The minimal polynomial of the Majorana–Hubbard model on a graph of six sites and six bonds

The γᵢ are Hermitian, with γᵢγⱼ + γⱼγᵢ = 2δᵢⱼ, and act on 8 states, of both fermion parities. A string is a Hermitian product such as iγ₁γ₂, and squares to 1. Without writing a matrix, find the lowest eigenvalue E₀ of
  (a) H = −2iγ₁γ₂ + iγ₂γ₃ + iγ₂γ₄ + iγ₃γ₅ + iγ₄γ₅ − 2iγ₅γ₆ − 2γ₂γ₃γ₄γ₅
  (b) H = iγ₁γ₂ + 2iγ₂γ₃ + 2iγ₂γ₄ + 2iγ₃γ₅ + 2iγ₄γ₅ + iγ₅γ₆ − 2γ₂γ₃γ₄γ₅

(a) In H², only commuting pairs leave cross terms:
  2(−2iγ₁γ₂)(iγ₃γ₅) = 4γ₁γ₂γ₃γ₅
  2(−2iγ₁γ₂)(iγ₄γ₅) = 4γ₁γ₂γ₄γ₅
  2(−2iγ₁γ₂)(−2iγ₅γ₆) = −8γ₁γ₂γ₅γ₆
  2(iγ₂γ₃)(iγ₄γ₅) = −2γ₂γ₃γ₄γ₅
  2(iγ₂γ₃)(−2iγ₅γ₆) = 4γ₂γ₃γ₅γ₆
  2(iγ₂γ₃)(−2γ₂γ₃γ₄γ₅) = 4iγ₄γ₅
  2(iγ₂γ₄)(iγ₃γ₅) = 2γ₂γ₃γ₄γ₅
  2(iγ₂γ₄)(−2iγ₅γ₆) = 4γ₂γ₄γ₅γ₆
  2(iγ₂γ₄)(−2γ₂γ₃γ₄γ₅) = −4iγ₃γ₅
  2(iγ₃γ₅)(−2γ₂γ₃γ₄γ₅) = −4iγ₂γ₄
  2(iγ₄γ₅)(−2γ₂γ₃γ₄γ₅) = 4iγ₂γ₃
Multiplying on,
  H² = 16 + 4γ₁γ₂γ₃γ₅ + 4γ₁γ₂γ₄γ₅ − 8γ₁γ₂γ₅γ₆ + 4γ₂γ₃γ₅γ₆ + 4iγ₄γ₅ + 4γ₂γ₄γ₅γ₆ − 4iγ₃γ₅ − 4iγ₂γ₄ + 4iγ₂γ₃
  H³ = −56iγ₁γ₂ + 32iγ₂γ₃ + 32iγ₂γ₄ + 32iγ₃γ₅ + 32iγ₄γ₅ − 56iγ₅γ₆ − 48γ₂γ₃γ₄γ₅ − 8iγ₁γ₅ − 16γ₁γ₃γ₄γ₆ − 8iγ₂γ₆ + 8γ₁γ₂γ₄γ₅ − 8γ₁γ₂γ₃γ₅ − 8γ₂γ₄γ₅γ₆ + 8γ₂γ₃γ₅γ₆
  H⁴ = 448 + 128γ₁γ₂γ₃γ₅ + 128γ₁γ₂γ₄γ₅ − 256γ₁γ₂γ₅γ₆ + 128γ₂γ₃γ₅γ₆ + 128iγ₄γ₅ + 128γ₂γ₄γ₅γ₆ − 128iγ₃γ₅ − 128iγ₂γ₄ + 128iγ₂γ₃

Try H⁴ = a + bH + cH² + dH³. Four of the coefficients require
  γ₁γ₂γ₅γ₆: −8c = −256
  iγ₁γ₅: −8d = 0
  constant: a + 16c = 448
  iγ₁γ₂: −2b − 56d = 0
The only solution is a = −64, b = 0, c = 32, d = 0, and it fits every string. No lower degree works, so the eigenvalues are exactly the roots of x⁴ − 32x² + 64 = (x² − 4x − 8)(x² + 4x − 8). The factor x² + 4x − 8 first vanishes at −2 − 2√3 ≈ −5.46 and x² − 4x − 8 first vanishes at 2 − 2√3 ≈ −1.46. The lowest root is −2 − 2√3 ≈ −5.4641.

Dividing out that root leaves q(x) = x³ + (−2 − 2√3)x² + (−16 + 8√3)x − 16 + 16√3, with q(E₀) = −192 − 64√3, and the projector on the lowest level is
  q(H)/q(E₀) = (1/4)[1 + (i/4 + i√3/4)γ₁γ₂ + (−i/4 + i√3/12)γ₂γ₃ + (−i/4 − i√3/4)γ₂γ₄ + (−i/4 − i√3/4)γ₃γ₅ + (−i/4 + i√3/12)γ₄γ₅ + (i/4 + i√3/4)γ₅γ₆ + (√3/3)γ₂γ₃γ₄γ₅ + (1/4 + √3/12)γ₁γ₂γ₃γ₅ + (−1/4 + √3/4)γ₁γ₂γ₄γ₅ − (√3/3)γ₁γ₂γ₅γ₆ + (−1/4 + √3/4)γ₂γ₃γ₅γ₆ + (1/4 + √3/12)γ₂γ₄γ₅γ₆ + (i/4 − i√3/12)γ₁γ₅ + (1/2 − √3/6)γ₁γ₃γ₄γ₆ + (i/4 − i√3/12)γ₂γ₆].
Its trace is 8·(1/4) = 2, the number of ground states, and each coefficient in the bracket is that string's mean over them. As a check, ⟨H⟩ = −2·(1/4 + √3/4) − 1/4 + √3/12 − 1/4 − √3/4 − 1/4 − √3/4 − 1/4 + √3/12 − 2·(1/4 + √3/4) − 2·(√3/3) = −2 − 2√3.

(b) The cross terms are
  2(iγ₁γ₂)(2iγ₃γ₅) = −4γ₁γ₂γ₃γ₅
  2(iγ₁γ₂)(2iγ₄γ₅) = −4γ₁γ₂γ₄γ₅
  2(iγ₁γ₂)(iγ₅γ₆) = −2γ₁γ₂γ₅γ₆
  2(2iγ₂γ₃)(2iγ₄γ₅) = −8γ₂γ₃γ₄γ₅
  2(2iγ₂γ₃)(iγ₅γ₆) = −4γ₂γ₃γ₅γ₆
  2(2iγ₂γ₃)(−2γ₂γ₃γ₄γ₅) = 8iγ₄γ₅
  2(2iγ₂γ₄)(2iγ₃γ₅) = 8γ₂γ₃γ₄γ₅
  2(2iγ₂γ₄)(iγ₅γ₆) = −4γ₂γ₄γ₅γ₆
  2(2iγ₂γ₄)(−2γ₂γ₃γ₄γ₅) = −8iγ₃γ₅
  2(2iγ₃γ₅)(−2γ₂γ₃γ₄γ₅) = −8iγ₂γ₄
  2(2iγ₄γ₅)(−2γ₂γ₃γ₄γ₅) = 8iγ₂γ₃
Multiplying on,
  H² = 22 − 4γ₁γ₂γ₃γ₅ − 4γ₁γ₂γ₄γ₅ − 2γ₁γ₂γ₅γ₆ − 4γ₂γ₃γ₅γ₆ + 8iγ₄γ₅ − 4γ₂γ₄γ₅γ₆ − 8iγ₃γ₅ − 8iγ₂γ₄ + 8iγ₂γ₃
  H³ = 40iγ₁γ₂ + 64iγ₂γ₃ + 64iγ₂γ₄ + 64iγ₃γ₅ + 64iγ₄γ₅ + 40iγ₅γ₆ − 108γ₂γ₃γ₄γ₅ + 16iγ₁γ₅ − 4γ₁γ₃γ₄γ₆ + 16iγ₂γ₆ − 8γ₁γ₂γ₄γ₅ + 8γ₁γ₂γ₃γ₅ + 8γ₂γ₄γ₅γ₆ − 8γ₂γ₃γ₅γ₆
  H⁴ = 808 − 176γ₁γ₂γ₃γ₅ − 176γ₁γ₂γ₄γ₅ − 88γ₁γ₂γ₅γ₆ − 176γ₂γ₃γ₅γ₆ + 352iγ₄γ₅ − 176γ₂γ₄γ₅γ₆ − 352iγ₃γ₅ − 352iγ₂γ₄ + 352iγ₂γ₃

Try H⁴ = a + bH + cH² + dH³. Four of the coefficients require
  γ₁γ₂γ₅γ₆: −2c = −88
  iγ₁γ₅: 16d = 0
  constant: a + 22c = 808
  iγ₁γ₂: b + 40d = 0
The only solution is a = −160, b = 0, c = 44, d = 0, which fits every string and gives x⁴ − 44x² + 160 = (x − 2)(x + 2)(x² − 40). The lowest root is −2√10 ≈ −6.3246.

Now q(x) = x³ − 2√10 x² − 4x + 8√10, with q(E₀) = −144√10, and
  q(H)/q(E₀) = (1/4)[1 − (i√10/10)γ₁γ₂ + (4i/9 − 7i√10/45)γ₂γ₃ + (−4i/9 − 7i√10/45)γ₂γ₄ + (−4i/9 − 7i√10/45)γ₃γ₅ + (4i/9 − 7i√10/45)γ₄γ₅ − (i√10/10)γ₅γ₆ + (5√10/18)γ₂γ₃γ₄γ₅ + (−2/9 − √10/45)γ₁γ₂γ₃γ₅ + (−2/9 + √10/45)γ₁γ₂γ₄γ₅ − (1/9)γ₁γ₂γ₅γ₆ + (−2/9 + √10/45)γ₂γ₃γ₅γ₆ + (−2/9 − √10/45)γ₂γ₄γ₅γ₆ − (2i√10/45)γ₁γ₅ + (√10/90)γ₁γ₃γ₄γ₆ − (2i√10/45)γ₂γ₆].
Its trace is 8·(1/4) = 2. As a check, ⟨H⟩ = −√10/10 + 2·(4/9 − 7√10/45) + 2·(−4/9 − 7√10/45) + 2·(−4/9 − 7√10/45) + 2·(4/9 − 7√10/45) − √10/10 − 2·(5√10/18) = −2√10.